A particle in a convex pentagon

The vertices are A(0, 0), B(6, 1), C(7, 3), D(5, 6) and E(2, 6). Bound the lowest eigenvalue λ of the continuum −∇² with hard walls.

Bounds are rounded outwards (lower ones down, upper ones up), and mean energies are rounded up. Gaps and errors come from the printed bounds.

Each side has a linear function d that vanishes on it, and a point's distance from it is d/|∇d|.

side | function | length | value at (4, 3) | length/distance
AB | d₁ = 6y − x | √37 | 14 | 37/14
BC | d₂ = y + 11 − 2x | √5 | 6 | 5/6
CD | d₃ = 27 − 3x − 2y | √13 | 9 | 13/9
DE | d₄ = 6 − y | 3 | 3 | 1
EA | d₅ = 3x − y | 2√10 | 9 | 20/9

The area is S = 28, the perimeter P = 21.249, and the last column adds up to Q = 8.1429. As 9d₁ + 17d₃ + 20d₅ = 459, the inradius is R ≤ 459/(9√37 + 17√13 + 20√10) ≤ 2.561. With j = 2.4048255… the first zero of J₀, the classical inequalities for convex regions give:

name | inequality | bound
Hersch | λ ≥ (π/2R)² | 0.3762
Makai | λ ≥ (πP/4S)² | 0.3552
Faber–Krahn | λ ≥ πj²/S | 0.6488
Pólya–Szegő | λ ≤ j²Q/2S | 0.8410
Pólya | λ ≤ (πP/2S)² | 1.422

Next, |∇ψ|² = (∂yψ)² + (∂xψ)². The longest chords in these directions are (17/3)×(0, 1) (between E and (2, 1/3)) and 6×(1, 0) (between C and (1, 3)). On a chord t×v, the squared derivative along v costs at least π²/t², so λ ≥ π²(9/289 + 1/36) ≥ 0.5815.

Barta's bound is the infimum of −∇²φ/φ for a positive φ. With φ = d₁^0.9 d₂^0.2 d₃^0.8 d₄^0.4 d₅^0.9 that ratio is

3.33/d₁² + 0.8/d₂² + 2.08/d₃² + 0.24/d₄² + 0.9/d₅² − 2.88/(d₁d₂) + 12.96/(d₁d₃) + 4.32/(d₁d₄) + 14.58/(d₁d₅) − 1.28/(d₂d₃) + 0.16/(d₂d₄) + 2.52/(d₂d₅) − 1.28/(d₃d₄) + 10.08/(d₃d₅) − 0.72/(d₄d₅).

Exact Bernstein coefficients on 16 triangles show it to be at least 0.464. At (3.9, 3.3), where d = (15.9, 6.5, 8.7, 2.7, 8.4), it is 0.4652. This bound is below Faber–Krahn's.

Crouzeix–Raviart elements prove λ₂ ≥ 1.66, so Temple's bound is mean − variance/(1.66 − mean). The trial states are d₁d₂d₃d₄d₅ times a polynomial. The mean energy and variance below belong to the polynomial that is best for Temple, and Rayleigh's upper bound has its own.

degree | terms | mean | variance | Temple | Rayleigh | gap/Rayleigh | time
0 | 1 | 0.9131 | 0.532 | 0.2008 | 0.9131 | 78% | 6 ms
1 | 3 | 0.7398 | 0.06205 | 0.6723 | 0.7313 | 8.1% | 7 ms
2 | 6 | 0.7860 | 0.09644 | 0.6756 | 0.7227 | 6.5% | 9 ms
4 | 15 | 0.9262 | 0.1605 | 0.7074 | 0.7196 | 1.7% | 10 ms
6 | 28 | 0.9091 | 0.14915 | 0.7104 | 0.7189 | 1.2% | 30 ms
8 | 45 | 0.8810 | 0.132 | 0.7115 | 0.71857 | 0.98% | 40 ms

Lehmann–Goerisch with 556 quintic finite-element functions gives 0.7184254 ≤ λ ≤ 0.7184259. Measured from the latter, Temple's error at degree 8 is about 48 times Rayleigh's. At B, with 126.0°, ψ grows as r^1.43, but these polynomials as r².